Boundary terms in a cluster bound for the extended Hubbard model of polydendralene

An infinite chain of C2H2 units is modelled by one π orbital on each of the sites A, B (carbon). Each cell's bonds, with the far end's cell offset in brackets, are of two types:
  α: A–B, with t = 2.6
  β: A–A(1), with t = 2.2
Coordination numbers are 3 for A, and 1 for B.

  H = Σ_bonds [−t T_ij + V q_i q_j] + Σ_sites (U/2) q_i²,

with T_ij = Σ_σ (c†_iσ c_jσ + h.c.) and q_i = n_i − 1. Here V = 1.5 and U = 6. Energies are in eV. There is n = 1 electron per site, and e is the ground-state energy per site.

Take the cluster A0 B0 A1 B1 A2 B2, with sites numbered 1 to 6 in that order. Sites are named by position, so B1 is site B of cell 1. Which equalities between the means of equivalent operators raise its lower bound on e most, starting from equal weights?

Bounds are rounded outwards (lower ones down, upper ones up). Gaps and percentages come from the printed numbers.

Averaging a ground state over the lattice's symmetries keeps its energy and gives equivalent terms equal means. So if a cluster operator h has the same total coefficient, for each type of term, as one cell of H, then 2e = ⟨h⟩, which is at least the lowest level λ of h over all sectors of particle number and Sᶻ. Particle–hole symmetry makes a chemical potential unnecessary. A cluster's means refer to the lowest state of h, or to a mixture if there are several. The cluster has the bonds α 12 34 56, β 13 35. Equal weights give
  h = −(13/15)(T_12 + T_34 + T_56) − 1.1(T_13 + T_35) + (q_1² + q_2² + q_3² + q_4² + q_5² + q_6²) + 0.5(q_1 q_2 + q_3 q_4 + q_5 q_6) + 0.75(q_1 q_3 + q_3 q_5),
and e ≥ −2.2566. The largest sector has 400 states. Some of the means that should agree are (uncertified)
  q_1² 0.369, q_3² 0.415;
  q_2² 0.294, q_4² 0.263;
  T_12 1.598, T_34 1.347;
  q_1 q_2 −0.242, q_3 q_4 −0.183.

Upper bounds come from trial states. Uncorrelated sites, filled at random so as to minimize just the on-site terms, have energy 0. A Hartree–Fock state in a doubled cell (local spins up to 0.19, hardly any net spin) gives e ≤ −1.8548. Matrix-product states of bond dimension 16 and 40 give e ≤ −2.0526 and −2.0549. A gap is the distance from a lower bound to −2.0549, relative to the energy 2.0549 gained over the uncorrelated sites.

If operators F and G are equivalent in the lattice, a multiple of F − G may be added to h, and the best one forces ⟨F⟩ = ⟨G⟩. Below, operators are averaged over the permutations generated by (1 5)(2 6). We write S_i for the spin at i, P_ij = c†_i↑ c†_i↓ c_j↓ c_j↑ + h.c., X_ij = Σ_σ (c†_iσ c_jσ + h.c.)(n_i,−σ − ½), Y_ij = Σ_σ (c†_iσ c_jσ + h.c.)(n_i,−σ − n_j,−σ)², S_ij = ½ c†_i σ c_j + h.c. (σ being the Pauli matrices) and R_kij = c†_k↑ c†_k↓ (c_i↓ c_j↑ + c_j↓ c_i↑) + h.c. For the five types of operator whose means disagree most, among simple ones on up to three orbitals, imposing just the most violated relation gives
  Y_12 − Y_34, with mean 0.338: e ≥ −2.1932;
  T_12 − T_34, with mean 0.251: e ≥ −2.2232;
  q_3² T_12 − q_1² T_34, with mean 0.178: e ≥ −2.2213;
  S_3·S_4 − S_1·S_2, with mean 0.103: e ≥ −2.2203;
  P_12 − P_34, with mean 0.062: e ≥ −2.2476.
Each step below makes such trials and keeps the best, reoptimizing all coefficients. An arrow is a translation, and ~ another symmetry.
step | F | G | their sites | ⟨F⟩, ⟨G⟩ before | both after | lower bound | its rise as a share of the starting gap
1 | Y_12 | Y_34 | A0 B0 → A1 B1 | 1.443, 1.105 | 1.401 | −2.1932 | 31%
2 | q_1² S_3·S_4 | q_3² S_1·S_2 | A0 A1 B1 ~ A1 A0 B0 | −0.068, −0.202 | −0.132 | −2.0833 | 54%
3 | X_41 | X_23 | B1 A0 ~ B0 A1 | 0.036, 0.021 | 0.026 | −2.0824 | 0.4%
4 | R_123 | R_314 | A0 B0 A1 ~ A1 A0 B1 | 0.268, 0.248 | 0.256 | −2.0797 | 1.3%
5 | q_3² | q_1² | A1 → A0 | 0.373, 0.360 | 0.370 | −2.0779 | 0.9%
6 | S_3·S_4 | S_1·S_2 | A1 B1 → A0 B0 | −0.397, −0.408 | −0.402 | −2.0753 | 1.3%
7 | q_2 T_14 | q_4 T_23 | B0 A0 B1 ~ B1 B0 A1 | 0.154, 0.145 | 0.148 | −2.0745 | 0.4%
8 | S_2·S_14 | S_4·S_23 | B0 A0 B1 ~ B1 B0 A1 | 0.255, 0.241 | 0.236 | −2.0736 | 0.4%
9 | q_1 q_4 | q_2 q_3 | A0 B1 ~ B0 A1 | 0.025, 0.009 | 0.011 | −2.0726 | 0.5%
10 | T_12 | T_34 | A0 B0 → A1 B1 | 1.620, 1.612 | 1.614 | −2.0724 | 0.1%
11 | q_4² | q_2² | B1 → B0 | 0.304, 0.297 | 0.299 | −2.0706 | 0.9%
12 | q_3² S_1·S_4 | q_1² S_2·S_3 | A1 A0 B1 ~ A0 B0 A1 | −0.007, −0.010 | −0.009 | −2.0700 | 0.3%
13 | q_3 T_14 | q_1 T_23 | A1 A0 B1 ~ A0 B0 A1 | −0.237, −0.240 | −0.238 | −2.0698 | 0.1%

Steps 1, 2, 3, 4, 6, 7, 8, 9, 12 and 13 bring in operators that h did not contain. Rounded to three decimals, the final certificate adds to h
  0.491(Y_12 − Y_34) + 0.358(q_1² S_3·S_4 − q_3² S_1·S_2) + 0.619(X_41 − X_23) + 0.549(R_123 − R_314) + 1.407(q_3² − q_1²) − 0.276(S_3·S_4 − S_1·S_2) + 0.042(q_2 T_14 − q_4 T_23) + 0.13(S_2·S_14 − S_4·S_23) − 0.087(q_1 q_4 − q_2 q_3) + 1.106(T_12 − T_34) + 1.356(q_4² − q_2²) + 0.679(q_3² S_1·S_4 − q_1² S_2·S_3) + 0.197(q_3 T_14 − q_1 T_23).
With 0, 1, 2, … electrons the lowest levels are about 9.00, 2.72, −2.23, −3.18, −4.08, −4.139, −4.140, −4.139, −4.08, −3.18, −2.23, 2.72, 9.00. The proved minimum gives e ≥ −4.1396/2 = −2.0698.

Optimizing the weights of H's terms imposes 4 relations and gives −2.0930. Whole families add to that:
family | more relations | lower bound | share of that gap closed
+ q_k² S_i·S_j | 6 | −2.0740 | 50%
+ X_ij | 2 | −2.0787 | 38%
+ S_i·S_j | 2 | −2.0792 | 36%
+ q_k² T_ij | 4 | −2.0812 | 31%
+ P_ij | 2 | −2.0825 | 28%
+ S_k·S_ij | 2 | −2.0825 | 28%
+ R_kij | 2 | −2.0831 | 26%
+ Y_ij | 1 | −2.0839 | 24%
+ q_i q_j | 1 | −2.0854 | 20%
+ q_k T_ij | 2 | −2.0871 | 15%
+ q_i² q_j² | 2 | −2.0881 | 13%
+ the families on up to two orbitals together | 10 | −2.0721 | 55%
+ the families on up to three orbitals together | 26 | −2.0689 | 63%
The first eight families' largest mismatches at the optimized weights are q_1² S_3·S_4 −0.112 against q_3² S_1·S_2 −0.139; X_14 0.117 against X_32 0.038; S_3·S_4 −0.381 against S_1·S_2 −0.415; q_3² T_24 −0.188 against q_1² T_24 −0.250; P_23 −0.002 against P_14 −0.025; S_2·S_14 0.307 against S_4·S_23 0.189; R_123 0.288 against R_314 0.244; Y_12 1.467 against Y_34 1.388.
The last row took 2 s from a warm start, and the 13 chosen relations reach 99.5% of its gain over their starting point.

The gap 0.0140 of the best bound splits among the terms of H by the difference of their uncertified means:
term | coefficient per site | mean in the bound | in the best trial state | part of the gap
q_i² on A | 1.5 | 0.36677 | 0.36209 | −0.0070
q_i² on B | 1.5 | 0.29938 | 0.30489 | 0.0083
T_ij on α bonds | −1.3 | 1.61761 | 1.65190 | −0.0446
q_i q_j on α bonds | 0.75 | −0.24589 | −0.25355 | −0.0057
T_ij on β bonds | −1.1 | 0.66099 | 0.61000 | 0.0561
q_i q_j on β bonds | 0.75 | −0.07153 | −0.06245 | 0.0068
These approximate parts add up to 0.0139.

Result: −2.0689 ≤ e ≤ −2.0549 eV, a gap of 0.68%. The lower bound comes from adding the families on up to three orbitals together, by a separate certificate that is not shown. The best mean-field energy found, −1.8548, is too high by 0.2001 to 0.2141.